Testing whether energies add for a cosh-type well on the line

(a) A particle on the line has H = −d²/dx² + V with V = (1/2) cosh⁴x − 16 sech²x (ħ²/2m = 1). E₀ is its lowest energy. The ground state has no node, so work among even states. Put y = sech²x ∈ (0, 1], so that y′ = −2y tanh x, tanh²x = 1 − y and V = 1/(2y²) − 16y. Let e₁ and e₂ be the corresponding energies with V replaced by V₁ = −16y and by V₂ = 1/(2y²). Prove or refute the claim E₀ ≥ e₁ + e₂.
(b) As in (a), with V = 9 cosh⁴x − 16 sech²x (which becomes 9/y² − 16y), V₁ = 9/y² and V₂ = −16y.

Bounds are rounded outwards (lower ones down, upper ones up). Percentages and bounds on e₁ + e₂ come from the rounded numbers as printed.

(a) Adding the two Hamiltonians counts the kinetic energy twice, so the claim is not automatic. For real W(x), integrating ‖ψ′ + Wψ‖² by parts gives H = A†A + U, with A = d/dx + W and U = V + W′ − W². As A†A ≥ 0, H ≥ inf U, and a number lies under U if the difference can be written with no negative term.

For V₁. With W = a tanh x, U = −a² + (a² + a − 16)y, and inf U is largest near a = 3.53. For W = (88/25) tanh x,
  W′ = 88y/25 and W² = 7744/625 − 7744y/625
  U = −7744/625 − 56y/625
  U + 312/25 = 56/625 − 56y/625 = (56/625)(1 − y) ≥ 0
so e₁ ≥ −312/25 = −12.48.

For V₂. With W = (a/y + b) tanh x, U = (1/2 − a²)/y² + (a² − 2ab + 2a)/y + 2ab − b² − a + (b² + b)y, and inf U is largest near a = 0.707 and b = 0.775. For W = (2/(3y) + 5/6) tanh x,
  W′ = 4/(3y) − 2/3 + 5y/6 and W² = 4/(9y²) + 2/(3y) − 5/12 − 25y/36
  U = 1/(18y²) + 2/(3y) − 1/4 + 55y/36
  y²(U − 37/20) = 1/18 + 2y/3 − 21y²/10 + 55y³/36 = (55/36)y(y − 189/275)² + (1/18 − 907y/16500) ≥ 0
so e₂ ≥ 37/20 = 1.85.

For V. The state ψ = (sech x)^a has ⟨yⁿ⁺¹⟩/⟨yⁿ⟩ = 2(a + n)/(2a + 2n + 1), and kinetic energy a²/(2a + 1). So ⟨H⟩ = a²/(2a + 1) + (2a − 1)(2a − 3)/(8(a − 1)(a − 2)) − 32a/(2a + 1), which has a minimum near a = 4.03, and a = 4 gives E₀ ≤ 16/9 + 35/48 − 128/9 = −1687/144 < −11.71.

So E₀ ≤ −11.71 < −10.63 ≤ e₁ + e₂, and the claim is false. Numerically (uncertified) e₁ ≈ −12.469, e₂ ≈ 2.008 and E₀ ≈ −11.726, so the sum is off by 34% of the zero-point energy (3.77).

(b) For V₁. With W = a tanh x, U = 9/y² − a² + (a² + a)y, and inf U is largest near a = 4.50. For W = (9/2) tanh x,
  W′ = 9y/2 and W² = 81/4 − 81y/4
  U = 9/y² − 81/4 + 99y/4
  y²(U − 105/8) = 9 − 267y²/8 + 99y³/4 = (y − 9/10)²(7071/640 + 99y/4) + (81/640)(y − 19/30)² ≥ 0
so e₁ ≥ 105/8 > 13.12.

For V₂. With W = a tanh x, U = −a² + (a² + a − 16)y, and inf U is largest near a = 3.53. For W = (88/25) tanh x,
  W′ = 88y/25 and W² = 7744/625 − 7744y/625
  U = −7744/625 − 56y/625
  U + 312/25 = 56/625 − 56y/625 = (56/625)(1 − y) ≥ 0
so e₂ ≥ −312/25 = −12.48.

For V. The state ψ = (sech x)^a has ⟨yⁿ⁺¹⟩/⟨yⁿ⟩ = 2(a + n)/(2a + 2n + 1), and kinetic energy a²/(2a + 1). So ⟨H⟩ = a²/(2a + 1) + 9(2a − 1)(2a − 3)/(4(a − 1)(a − 2)) − 32a/(2a + 1), which has a minimum near a = 6.87, and a = 7 gives E₀ ≤ 49/15 + 429/40 − 224/15 = −113/120 < −0.94.

So E₀ ≤ −0.94 < 0.64 ≤ e₁ + e₂, and the claim is false. Numerically (uncertified) e₁ ≈ 13.827, e₂ ≈ −12.469 and E₀ ≈ −0.981, so the sum is off by 39% of the zero-point energy (6.02).